Zero-range trimers of one atom each of ⁸⁸Sr, ⁴¹K and ²³Na

One atom each of ⁸⁸Sr, ⁴¹K and ²³Na are at rest in the continuum, with orbital angular momentum L = 0. Units are such that ħ²/2m = 23/88, 23/41 and 1. The ⁸⁸Sr–⁴¹K, ⁸⁸Sr–²³Na and ⁴¹K–²³Na pairs have zero-range s-wave forces, which act only while the third particle's wave number q is below Λ = 1. The scattering length is a₁ = −30, −100, −1000, ∞, 5000, 300 or 40 for the first, with a₂ = −10 and a₃ = −10. Enclose the trimers' energies E = −B.

Bounds and ranges are rounded outwards (lower ends down, upper ends up), with λ and each entry of Schur's maximum rounded up. Percentage excesses come from the printed bounds.

Counting levels. Below the dimer threshold, the number of levels under −B equals the number of eigenvalues above 1 of the Skorniakov–Ter-Martirosian kernel K(q, q′) on 0 < q < Λ (Birman–Schwinger). With k = ħ²/2m, a pair ij and its spectator l have kinetic energy κp² + νq², where κ = kᵢ + kⱼ and ν = kₗ + kᵢkⱼ/κ, and d(q) is the pair's inverse scattering amplitude. Passing a particle k from a pair κ to a pair κ′ contributes w/(π sin φ) times the Legendre function Q₀(z) = artanh(1/z), where sin φ = k/√(κκ′) and w counts the exchanges:
⁸⁸Sr–⁴¹K has κ ≈ 0.8223 and ν = 152/129, so d₁(q) = √(1.433q² + 1.216B) − 1/a₁;
⁸⁸Sr–²³Na has κ = 111/88 and ν ≈ 0.7682, so d₂(q) = √(0.6090q² + (88/111)B) − 1/a₂;
⁴¹K–²³Na has κ = 64/41 and ν ≈ 0.6207, so d₃(q) = √(0.3977q² + (41/64)B) − 1/a₃;
w = 1 and sin φ ≈ 0.2566 give K₁₂ ≈ 1.240 Q₀[((111/88)q² + 0.8223q′² + B)/((23/44)qq′)]/√(d₁(q) d₂(q′));
w = 1 and sin φ ≈ 0.4951 give K₁₃ ≈ 0.6429 Q₀[((64/41)q² + 0.8223q′² + B)/((46/41)qq′)]/√(d₁(q) d₃(q′));
w = 1 and sin φ ≈ 0.7127 give K₂₃ ≈ 0.4467 Q₀[((64/41)q² + (111/88)q′² + B)/(2qq′)]/√(d₂(q) d₃(q′)).
K is symmetric, and its other blocks vanish. These decimals are rounded, and everything is calculated from the unrounded κ, ν and sin φ.

Scale invariance. At B = 1/a = 0 and without the cut-off, each block multiplies q^(is − 1/2) by 2w sinh(φs)/[s sin 2φ cosh(πs/2)], with q measured in units of √κ. At s = 0 these form the matrix [0, 1.0464, 1.2041; 1.0464, 0, 1.5868; 1.2041, 1.5868, 0], whose top eigenvalue is at most λ = 2.573. It falls to 1 at s₀ ∈ [1.06645, 1.06646], so when every a is infinite there is an Efimov tower, with energy ratios tending to exp(2π/s₀) ≈ 362.0. Since Q₀ is positive and falls as B grows, Schur's test rules out levels below −B if d(q) ≥ λq√(ν/κ) for all q < Λ. Take a₁ = 40, where the threshold is at B ≈ 0.0005140. The worst q is Λ, so B ≤ max of κ(λΛ√(ν/κ) + 1/a)² − νΛ², that is of 6.75, 3.83 and 3.00.

Sharper tests. A trace of K² or K⁴ below 1 also excludes levels. For two-sided bounds, K is interpolated at n Gauss points on each of about 7 panels (more at shallower depths). Analyticity bounds the error in the Hilbert–Schmidt norm by a δ ∝ 3⁻ⁿ, and no eigenvalue moves by more. For the lowest level:
test | B ≥ | B ≤ | its excess over the best lower bound | time
Schur's test | – | 6.75 | 35242% | <0.01 s
tr K² < 1 | – | 0.0594 | 211% | 0.1 s
tr K⁴ < 1 | – | 0.0237 | 24% | 0.2 s
n = 7, δ ≈ 0.084 | 0.0082 | 0.038 | 99% | 0.2 s
n = 10, δ ≈ 0.0031 | 0.0185 | 0.0197 | 3.1% | 0.2 s
n = 14, δ ≈ 3.8×10⁻⁵ | 0.019092 | 0.019106 | 0.035% | 0.3 s
n = 19, δ ≈ 1.6×10⁻⁷ | 0.01909924 | 0.01909937 | 0.00068% | 0.4 s
At that level K's largest eigenvalues in size are about 1.000, −0.567, −0.433, 0.235 and −0.140; all but the 1 are slack in the traces. The leading eigenvector is 31% ⁸⁸Sr–⁴¹K, 33% ⁸⁸Sr–²³Na and 36% ⁴¹K–²³Na. As the depth below threshold shrinks, the three highest eigenvalues rise (uncertified; the trace runs over all, unrounded):
depth | first | second | third | tr K²
2 | 0.1014 | 0.00136 | 3.0×10⁻⁵ | 0.01567
0.2 | 0.5305 | 0.0517 | 0.00606 | 0.4313
0.02 | 0.9893 | 0.2286 | 0.0542 | 1.562
0.002 | 1.217 | 0.4161 | 0.1390 | 2.525
0.0002 | 1.299 | 0.5287 | 0.2059 | 3.050
2×10⁻⁶ | 1.335 | 0.5928 | 0.2445 | 3.354
2×10⁻⁸ | 1.338 | 0.5999 | 0.2484 | 3.389

The spectrum, with n = 19 (14 for the last column) and up to five levels. Depths are measured from the threshold.
a₁ | threshold B | depths of the levels | any other is shallower than
−30 | 0 | [0.01333, 0.01334] | 1×10⁻⁹
−100 | 0 | [0.01546, 0.01547] | 1×10⁻⁹
−1000 | 0 | [0.01634, 0.01635] | 1×10⁻⁹
∞ | 0 | [0.01644, 0.01645] | 1×10⁻⁹
5000 | 3.289×10⁻⁸ | [0.01646, 0.01647] | 1×10⁻⁹
300 | 9.137×10⁻⁶ | [0.01677, 0.01678] | 1×10⁻⁹
40 | 0.0005140 | [0.01858, 0.01859] | 5×10⁻⁸
At a₁ = −30, −100 and −1000 the trimer is Borromean, as no pair binds.